Delsarte–Yudin bounds for 81 particles on the sphere S³ with the Yukawa repulsion exp(−2r)/r

N = 81 classical particles lie on the unit sphere in ℝ⁴, and r is the chord between two. The energy E sums exp(−2r)/r over all 3240 pairs, and E₀ is its minimum.

Bounds are rounded outwards (lower ones down, upper ones up). Gaps come from the printed bounds, and shares of the gap are rounded so that they add up.

Write exp(−2r)/r as f(t), with t = x·y = 1 − r²/2. The zonal polynomials of S³ are P₁ = t, P₂ = (4t² − 1)/3, P₃ = 2t³ − t, P₄ = (16t⁴ − 12t² + 1)/5, P₅ = (16t⁵ − 16t³ + 3t)/3, P₆ = (64t⁶ − 80t⁴ + 24t² − 1)/7, … By the addition theorem, each structure factor S_k = 1 + (2/81) Σ_pairs P_k(t) is a sum of squares. For h = Σ c_k P_k,
E = 3280.5 c₀ − 40.5 h(1) + Σ_pairs (f − h) + 40.5 Σ_(k≥1) c_k S_k,
so E₀ ≥ 3280.5 c₀ − 40.5 h(1) if h ≤ f and c₁, c₂, … ≥ 0.

Where should h touch f? The uniform moments are ⟨t^j⟩ = 0, 1/4, 0, 1/8, 0, 5/64, 0, 7/128, 0, … If S₁ to S_m vanished, a particle's 80 partners would have Σ t^j = 81⟨t^j⟩ − 1 = −1, 77/4, −1, 73/8, −1, 341/64, −1, 439/128, −1, … up to j = m. Rule m, the Gauss or Radau quadrature for these sums, puts w partners at each root t of a polynomial. As f's derivatives are nonnegative, its Hermite interpolant there is an h ≤ f. Each has c_k ≥ 0, and proves E₀ ≥ 40.5 Σ w f. The last column is the rule's own 1 + Σ w P_(m+1)(t), which no real configuration can make negative. All entries are calculated from the unrounded t and w.
m | polynomial | t (w) | f(t) | lower bound | S_(m+1)
1 | 80t + 1 | −0.013 (80) | 0.04081 | 132 | −26
2 | (t + 1)(316t − 73) | −1 (15.83), 0.231 (64.17) | 0.009158, 0.06751 | 181 | −28
3 | 304t² + 12t − 73 | −0.510 (39.41), 0.471 (40.59) | 0.01780, 0.1242 | 232.5 | −14
4 | (t + 1)(438t² − 122t − 73) | −1 (5.57), −0.292 (43.93), 0.571 (30.5) | 0.009158, 0.02498, 0.1691 | 255.3 | −15
5 | 134t³ + 12t² − 63t − 2 | −0.717 (19.33), −0.032 (39.27), 0.659 (21.4) | 0.01327, 0.03936, 0.2319 | 273.9 | −8.8
6 | (t + 1)(976t³ − 246t² − 366t + 41) | −1 (2.53), −0.557 (25.5), 0.108 (34.88), 0.701 (17.09) | 0.009158, 0.01662, 0.05173, 0.2758 | 282.03 | −8.5
7 | 816t⁴ + 160t³ − 552t² − 60t + 41 | −0.820 (10.25), −0.349 (27.29), 0.239 (28.77), 0.734 (13.69) | 0.01154, 0.02279, 0.06873, 0.3195 | 287.24 | −4.6
8 | (t + 1)(3280t⁴ − 352t³ − 1968t² + 132t + 123) | −1 (1.27), −0.711 (14.52), −0.232 (26.74), 0.303 (25.19), 0.748 (12.27) | 0.009158, 0.01336, 0.02757, 0.07990, 0.3404 | 288.93 | −2.6
9 | 416t⁵ + 240t⁴ − 320t³ − 144t² + 42t + 9 | −0.898 (4.59), −0.602 (15.69), −0.160 (24.75), 0.332 (23.19), 0.752 (11.77) | 0.01042, 0.01557, 0.03119, 0.08563, 0.3478 | 289.381 | 2.8
At m = 10, the rule has a root outside (−1, 1). Rule 9 has S₁₁ = 7.9, S₁₂ = −1.5, S₁₃ = −3.5, S₁₄ = 2.1, S₁₅ = 0.52.

For an explicit h of degree 5, round the nodes to −0.7, −0.7, 0, 0, 0.7, 0.7 (doubled where h is tangent). Calculated unrounded and shown to 4 decimals, f's divided differences are
order 0: 0.0136, 0.0136, 0.0418, 0.0418, 0.2742, 0.2742
order 1: 0.0187, 0.0403, 0.08, 0.3321, 1.1651
order 2: 0.0309, 0.0567, 0.3601, 1.1901
order 3: 0.0369, 0.2167, 1.1857
order 4: 0.1284, 0.6922
order 5: 0.4027
h = 0.0136 + 0.0187(t + 0.7) + 0.0309(t + 0.7)² + 0.0369(t + 0.7)²t + 0.1284(t + 0.7)²t² + 0.4027(t + 0.7)²t²(t − 0.7)
= 0.0418 + 0.08t + 0.0073t² + 0.0194t³ + 0.4103t⁴ + 0.4027t⁵
= 0.0949 + 0.2155 P₁ + 0.2363 P₂ + 0.211 P₃ + 0.1282 P₄ + 0.0755 P₅.
Here f − h = (t + 0.7)²t²(t − 0.7)² f⁽⁶⁾(ξ)/720 ≥ 0, h(1) = 0.961 and E₀ ≥ 272.

Rule 9 violates S₁₂ ≥ 0. Linear programs go further, with h ≤ f proved in interval arithmetic.
degree | k > 9 held at S_k ≈ 0 | nearest shells t (w) with w ≥ 0.01, uncertified | lower bound | next S_k ≤ −0.002 (k ≤ 28) | seconds
12 | 12 | −0.154 (24.39), 0.333 (23.04), 0.753 (11.75) | 289.396 | S₁₃ = −4.7 | 0.09
13 | 12, 13 | −0.076 (17.89), 0.345 (21.76), 0.754 (11.62) | 289.475 | S₁₄ = −2.8 | 0.1
14 | 12, 13, 14 | 0.022 (12.57), 0.358 (20.11), 0.754 (11.51) | 289.529 | S₁₅ = −2.8 | 0.07
15 | 12, 13, 14, 15 | 0.125 (11.25), 0.376 (17.36), 0.755 (11.4) | 289.575 | S₁₆ = −0.99 | 0.09
28 | 12, 13, 14, 15, 16, 19, 20, 23, 24, 25 | 0.16 (11.39), 0.384 (16.05), 0.756 (11.36) | 289.587 | – | 0.1

The best of 1000 numerical descents has, numerically, 12 kinds of site, with t from −1 to 0.810. Its verified energy gives 289.587 ≤ E₀ ≤ 290.176. Random positions average 402.5, so the correlation energy (the amount that the upper bound saves) is 112.3. Relative to the correlation energy, the gap is 141% at degree 1, 97% at 2, 51% at 3, 31% at 4, 14% at 5, 7.3% at 6, 2.6% at 7, 1.1% at 8, 0.71% at 9, 0.69% at 12, 0.62% at 13, 0.58% at 14, 0.54% at 15 and 0.52% at 28.

Of the remaining gap of 0.589, Σ (f − h) supplies 44.6% (all shares are uncertified, and from unrounded values). Here the trial's pairs are assigned to the relaxed optimum's nearest shell in t, for the first 7 of 10:
r | partners, relaxed | partners, trial | share of gap
0.699 | 11.4 | 12 | 40.2%
1.110 | 16.1 | 14.32 | 4.1%
1.296 | 11.4 | 12.59 | 0.3%
1.542 | 18.3 | 13.28 | under 0.1%
1.625 | 3.21 | 11.6 | under 0.1%
1.734 | 7.33 | 3.7 | under 0.1%
1.847 | 8.70 | 8.1 | under 0.1%
The S_k supply 55.4%, with 17.6% from those that the next table leaves out. Forbidding P_k at degree 28 adds the last column to the relative gap. A 0 means zero within the solvers' tolerance.
k | c_k | relaxed S_k | trial S_k | share of gap | loss
1 | 0.241 | 0 | 2.0×10⁻⁶ | under 0.1% | 209%
2 | 0.291 | 0 | 0.00026 | 0.5% | 125%
6 | 0.0983 | 0 | 0.011 | 7.4% | 13%
7 | 0.0523 | 0 | 0.0089 | 3.2% | 5.9%
8 | 0.0217 | 0 | 0.043 | 6.4% | 1.5%
9 | 0.00563 | 0 | 0.26 | 9.9% | 0.26%
10 | 0 | 4.6 | 5.3 | 0% | 0
11 | 0 | 3.6 | 1.2 | 0% | 0
12 | 0.00155 | 0 | 0.98 | 10.4% | 0.060%

No slack term can exceed the gap, so a ground state has every r ≥ 0.31 (by interval bounds on the last f − h; the trial's least is 0.616) and S₁ ≤ 0.589/(40.5c₁) ≤ 0.061, or |Σx| ≤ 2.3.